Ground-state phase diagram of the 3-state Potts model on the triangular lattice

The infinite triangular lattice consists of the integer points (x, y), with metric R² = x² + xy + y². Each site has one of 3 colours s, and H = Σ J δ(sᵢ, sⱼ), counting each pair once, with couplings labelled by symmetry class.

class | R² | example | pairs per site
1 | 1 | (0,0) to (1,0) | 3
2 | 3 | (0,0) to (1,1) | 3

Bound the ground-state energy per site, E₀, for all real J₁ and J₂.

With spatial averages P = ⟨δ(sᵢ, sⱼ)⟩, the energy per site is E = 3J₁P₁ + 3J₂P₂. An inequality that holds in every state of a small cluster can be averaged over all the cluster's symmetry images. That makes it a linear constraint on these moments in any configuration, periodic or not. Below, a, b, c, … are the values on a cluster's sites, in order, and brackets give the classes of their pairs.

On the triangle a (0,0), b (1,0), c (1,1) [ab, bc in class 1; ac in 2], weights 1, −1, 1 give ⟨Σ N²⟩ = 3 − 4P₁ + 2P₂ ≥ 1, or L₁ = 1 − 2P₁ + P₂ ≥ 0. Here N is the total weight of the sites of one colour, and 3 integers with a given sum have the least Σ N² when as equal as possible.
On the centred triangle a (1,−1), b (−1,0), c (0,0), d (0,1) [ac, bc, cd in 1; ab, ad, bd in 2], unit weights give ⟨Σ N²⟩ = 4 + 6P₁ + 6P₂ ≥ 4+1+1, or L₂ = −1 + 3P₁ + 3P₂ ≥ 0.
On the rhombus a (0,0), b (1,0), c (0,1), d (1,1) [ab, ac, bc, bd, cd in 1; ad in 2], unit weights give ⟨Σ N²⟩ = 4 + 10P₁ + 2P₂ ≥ 4+1+1, or L₃ = −1 + 5P₁ + P₂ ≥ 0.
On the sites of L₂, weights 1, 1, −1, 1 give ⟨Σ N²⟩ = 4 − 6P₁ + 6P₂ ≥ 1+1, or L₄ = 1 − 3P₁ + 3P₂ ≥ 0.

These, with the obvious 1 − P₂ ≥ 0, enclose a polygon with 5 vertices. As E is linear, its least value at a vertex bounds E₀ from below.

vertex | k with Lₖ = 0 | P₁ | P₂ | E
I | 1 | 1 | 1 | 3J₁ + 3J₂
II | 2, 4 | 1/3 | 0 | J₁
III | 3 | 0 | 1 | 3J₂
IV | 1, 4 | 2/3 | 1/3 | 2J₁ + J₂
V | 2, 3 | 1/6 | 1/6 | (J₁ + J₂)/2

Periodic structures realize these:
I: colour 1 everywhere.
II: colour 1 where y ≡ 0 mod 3; colour 2 for 2; otherwise colour 3 (3-site cell).
III: colour 1 where x − y ≡ 0 mod 3; colour 2 for 1; otherwise colour 3 (3-site √3×√3 cell).
IV: colour 1 where y ≡ 0, 1 mod 4; otherwise colour 2 (4-site cell).
V: colour 1 at (0,0); colour 2 at (1,0); otherwise colour 3, with periods (2,0), (0,2) (4-site 2×2 cell).

As all 5 are realized, the bound is always exact. A realized vertex is a ground state wherever no adjacent vertex (in brackets) is lower:
I: J₁ ≤ 0 (III), J₁ + 2J₂ ≤ 0 (IV).
II: J₁ + J₂ ≥ 0 (IV), J₂ ≥ J₁ (V).
III: J₁ ≥ 0 (I), J₁ ≥ 5J₂ (V).
IV: J₁ + 2J₂ ≥ 0 (I), J₁ + J₂ ≤ 0 (II).
V: J₁ ≥ J₂ (II), 5J₂ ≥ J₁ (III).

The last table starts from the box in which each moment has its own range, and admits the Lₖ by cluster size. It counts the region's vertices and those that a structure realizes. The searches whose results were kept took 0.2 s.

inequalities | vertices | realized | relative area
none | 4 | 2 | 1.64
up to 3 sites | 4 | 2 | 1.23
up to 4 sites | 5 | 5 | 1.00